A sum of squares for six Majorana fermions with six couplings

The γᵢ are Hermitian, with γᵢγⱼ + γⱼγᵢ = 2δᵢⱼ, and act on 8 states, of both fermion parities. A string is a Hermitian product such as iγ₁γ₂, and squares to 1. Enclose the lowest eigenvalue E₀ of
  (a) H = iγ₁γ₃ − iγ₂γ₅ − γ₁γ₂γ₃γ₄ + γ₁γ₂γ₄γ₅ − γ₁γ₃γ₄γ₆ − γ₂γ₃γ₄γ₆
  (b) H = −4iγ₁γ₃ − iγ₂γ₅ − 3γ₁γ₂γ₃γ₄ − 2γ₁γ₂γ₄γ₅ + 2γ₁γ₃γ₄γ₆ + γ₂γ₃γ₄γ₆
  (c) H = 2iγ₁γ₃ − 2iγ₂γ₅ − 3γ₁γ₂γ₃γ₄ + γ₁γ₂γ₄γ₅ − γ₁γ₃γ₄γ₆ + 4γ₂γ₃γ₄γ₆

Bounds are rounded outwards (lower ones down, upper ones up). Unless stated otherwise, percentages come from the rounded numbers as printed.

(a) Giving each term its own lowest eigenvalue, E₀ ≥ −6. The aim is to write the energy as a constant plus squares A†A, whose means cannot be negative. Take
  A₁ = 5γ₁γ₂γ₄γ₅ − 2γ₃γ₅ − 2iγ₁γ₄ + 2γ₁γ₃γ₅γ₆ − 2γ₂γ₃γ₅γ₆
    A₁†A₁ = 41 − 20γ₁γ₂γ₃γ₄ − 20iγ₂γ₅ − 20γ₂γ₃γ₄γ₆ − 20γ₁γ₃γ₄γ₆ + 8iγ₁γ₂γ₃γ₄γ₅γ₆
  A₂ = 3γ₁γ₂γ₃γ₄ − 2γ₃γ₅ + 2iγ₂γ₄
    A₂†A₂ = 17 + 12γ₁γ₂γ₄γ₅ + 12iγ₁γ₃
Let W = 3A₁†A₁ + 5A₂†A₂, and compare it with the energy term by term:
operator | coefficient in W | in 60H
iγ₁γ₃ | 5·12 = 60 | 60
iγ₂γ₅ | 3·(−20) = −60 | −60
γ₁γ₂γ₃γ₄ | 3·(−20) = −60 | −60
γ₁γ₂γ₄γ₅ | 5·12 = 60 | 60
γ₁γ₃γ₄γ₆ | 3·(−20) = −60 | −60
γ₂γ₃γ₄γ₆ | 3·(−20) = −60 | −60
iγ₁γ₂γ₃γ₄γ₅γ₆ | 3·8 = 24 | 0
1 | 3·41 + 5·17 = 208 | 0
So 60H = W − 208 − 24iγ₁γ₂γ₃γ₄γ₅γ₆. As ⟨W⟩ ≥ 0 and no string's mean exceeds 1 in size, E₀ ≥ (−208 − 24)/60 = −58/15 ≥ −3.8667.

For an upper bound, start from the state with iγ₁γ₃ = −1, iγ₂γ₅ = iγ₄γ₆ = 1. With c = cos θ and s = sin θ, U = exp(iθG/2) has U†PU = cP + i·sPG if P anticommutes with G. Apply U in turn for
  G = γ₂γ₃γ₄γ₅, c₁ = 21/29, s₁ = −20/29
  G = iγ₂γ₆, c₂ = 12/13, s₂ = −5/13
  G = iγ₁γ₂, c₃ = 12/13, s₃ = 5/13
Only products of the fixed strings have nonzero means in the starting state, so ⟨iγ₁γ₃⟩ = −c₁c₃ − s₁s₂s₃ = −3776/4901, ⟨iγ₂γ₅⟩ = ⟨γ₁γ₃γ₄γ₆⟩ = c₂c₃ = 144/169, ⟨γ₁γ₂γ₃γ₄⟩ = −s₂ = 5/13, ⟨γ₁γ₂γ₄γ₅⟩ = s₁c₂ = −240/377, ⟨γ₂γ₃γ₄γ₆⟩ = c₂s₃ = 60/169. This gives ⟨H⟩ = −3776/4901 − 144/169 − 5/13 − 240/377 − 144/169 − 60/169 ≤ −3.8508.

Hence −3.8667 ≤ E₀ ≤ −3.8508, a gap of 0.41% of the trial energy's depth below the spectrum's mean (at 0). Numerically (uncertified) E₀ ≈ −3.8637, so the upper bound has 81% of the slack. Of the unrounded lower bound's slack in the ground state, in shares rounded to add up, the squares in turn hold 17%, 83%, and the leftover terms 0%.

(b) Term by term, E₀ ≥ −13. Take
  A₁ = 2 + 9γ₂γ₃γ₄γ₆ − 4γ₁γ₂ − 6γ₁γ₆ − 2iγ₃γ₄γ₅γ₆
    A₁†A₁ = 141 + 36γ₂γ₃γ₄γ₆ + 72γ₁γ₃γ₄γ₆ − 108γ₁γ₂γ₃γ₄ − 36iγ₂γ₅ − 16iγ₁γ₂γ₃γ₄γ₅γ₆
  A₂ = 9γ₁ − 8iγ₃ − 4γ₂γ₄γ₅
    A₂†A₂ = 161 − 144iγ₁γ₃ − 72γ₁γ₂γ₄γ₅
Let W = A₁†A₁ + A₂†A₂:
operator | in W | in 36H
iγ₁γ₃ | −144 | −144
iγ₂γ₅ | −36 | −36
γ₁γ₂γ₃γ₄ | −108 | −108
γ₁γ₂γ₄γ₅ | −72 | −72
γ₁γ₃γ₄γ₆ | 72 | 72
γ₂γ₃γ₄γ₆ | 36 | 36
iγ₁γ₂γ₃γ₄γ₅γ₆ | −16 | 0
1 | 141 + 161 = 302 | 0
So 36H = W − 302 + 16iγ₁γ₂γ₃γ₄γ₅γ₆. Thus E₀ ≥ (−302 − 16)/36 = −53/6 ≥ −8.8334.

For an upper bound, start from the state with iγ₁γ₃ = iγ₂γ₅ = iγ₄γ₆ = 1. Apply U in turn for
  G = iγ₂γ₆, c₁ = 21/29, s₁ = 20/29
  G = γ₂γ₃γ₄γ₅, c₂ = 12/13, s₂ = −5/13
Then ⟨iγ₁γ₃⟩ = c₂ = 12/13, ⟨iγ₂γ₅⟩ = c₁ = 21/29, ⟨γ₁γ₂γ₃γ₄⟩ = s₁c₂ = 240/377, ⟨γ₁γ₂γ₄γ₅⟩ = −s₂ = 5/13, ⟨γ₁γ₃γ₄γ₆⟩ = −c₁ = −21/29, ⟨γ₂γ₃γ₄γ₆⟩ = s₁s₂ = −100/377. This gives ⟨H⟩ = −4·(12/13) − 21/29 − 3·(240/377) − 2·(5/13) + 2·(−21/29) − 100/377 = −3321/377 ≤ −8.8090.

Hence −8.8334 ≤ E₀ ≤ −8.8090, a gap of 0.28% of the trial energy's depth below the spectrum's mean (at 0). Numerically E₀ ≈ −8.8194, so the lower bound has 57% of the slack. The squares hold 58%, 42%, and the leftover terms 0%.

(c) Term by term, E₀ ≥ −13. Take
  A₁ = 2 + 2γ₁γ₂γ₃γ₄ + 8γ₂γ₃γ₄γ₆ − 7γ₁γ₆ − 2iγ₁γ₄ − 5iγ₃γ₄γ₅γ₆ − γ₁γ₃γ₅γ₆
    A₁†A₁ = 151 − 104γ₁γ₂γ₃γ₄ + 60γ₂γ₃γ₄γ₆ − 18iγ₁γ₄ + 16γ₁γ₃γ₅γ₆ + 8iγ₂γ₃ − 4γ₂γ₄γ₅γ₆ − 80iγ₂γ₅ + 16γ₁γ₂γ₄γ₅ − 28iγ₄γ₆
  A₂ = 8 − 2γ₁γ₂γ₃γ₄ + 12γ₂γ₃γ₄γ₆ + 3γ₁γ₂ + 2iγ₁γ₄ − iγ₂γ₄ + iγ₄γ₆ − iγ₁γ₃γ₄γ₅ + 6iγ₁γ₂γ₄γ₆ − 2γ₁γ₃γ₅γ₆
    A₂†A₂ = 268 − 32γ₁γ₂γ₃γ₄ + 192γ₂γ₃γ₄γ₆ + 38iγ₁γ₄ − 4iγ₂γ₄ + 56iγ₄γ₆ − 30γ₁γ₃γ₅γ₆ − 16iγ₂γ₃ + 148iγ₁γ₃ + 4iγ₂γ₅ + 8γ₂γ₄γ₅γ₆ − 72γ₁γ₃γ₄γ₆ + 48γ₁γ₂γ₄γ₅ + 2γ₁γ₂γ₃γ₅ − 4iγ₁γ₂γ₃γ₄γ₅γ₆
Let W = 2A₁†A₁ + A₂†A₂:
operator | in W | in 80H
iγ₁γ₃ | 148 | 160
iγ₂γ₅ | 2·(−80) + 4 = −156 | −160
γ₁γ₂γ₃γ₄ | 2·(−104) − 32 = −240 | −240
γ₁γ₂γ₄γ₅ | 2·16 + 48 = 80 | 80
γ₁γ₃γ₄γ₆ | −72 | −80
γ₂γ₃γ₄γ₆ | 2·60 + 192 = 312 | 320
iγ₁γ₄ | 2·(−18) + 38 = 2 | 0
γ₁γ₃γ₅γ₆ | 2·16 − 30 = 2 | 0
iγ₂γ₃ | 2·8 − 16 = 0 | 0
γ₂γ₄γ₅γ₆ | 2·(−4) + 8 = 0 | 0
iγ₄γ₆ | 2·(−28) + 56 = 0 | 0
iγ₂γ₄ | −4 | 0
γ₁γ₂γ₃γ₅ | 2 | 0
iγ₁γ₂γ₃γ₄γ₅γ₆ | −4 | 0
1 | 2·151 + 268 = 570 | 0
So 80H = W − 570 + 12iγ₁γ₃ − 4iγ₂γ₅ − 8γ₁γ₃γ₄γ₆ + 8γ₂γ₃γ₄γ₆ − 2iγ₁γ₄ − 2γ₁γ₃γ₅γ₆ + 4iγ₂γ₄ − 2γ₁γ₂γ₃γ₅ + 4iγ₁γ₂γ₃γ₄γ₅γ₆. Thus E₀ ≥ (−570 − 12 − 4 − 8 − 8 − 2 − 2 − 4 − 2 − 4)/80 = −77/10 = −7.7.

For an upper bound, start from the state with iγ₁γ₃ = −1, iγ₂γ₅ = iγ₄γ₆ = 1. Apply U in turn for
  G = iγ₁γ₂, c₁ = 4/5, s₁ = −3/5
  G = γ₂γ₃γ₄γ₅, c₂ = 4/5, s₂ = −3/5
Then ⟨iγ₁γ₃⟩ = −c₁c₂ = −16/25, ⟨iγ₂γ₅⟩ = ⟨γ₁γ₃γ₄γ₆⟩ = c₁ = 4/5, ⟨γ₁γ₂γ₃γ₄⟩ = s₁s₂ = 9/25, ⟨γ₁γ₂γ₄γ₅⟩ = c₁s₂ = −12/25, ⟨γ₂γ₃γ₄γ₆⟩ = s₁c₂ = −12/25. This gives ⟨H⟩ = 2·(−16/25) − 2·(4/5) − 3·(9/25) − 12/25 − 4/5 + 4·(−12/25) = −7.16.

Hence −7.7 ≤ E₀ ≤ −7.16, a gap of 7.5% of the trial energy's depth below the spectrum's mean (at 0). Numerically E₀ ≈ −7.2801, so the lower bound has 78% of the slack. The squares hold 5%, 8%, and the leftover terms 87%.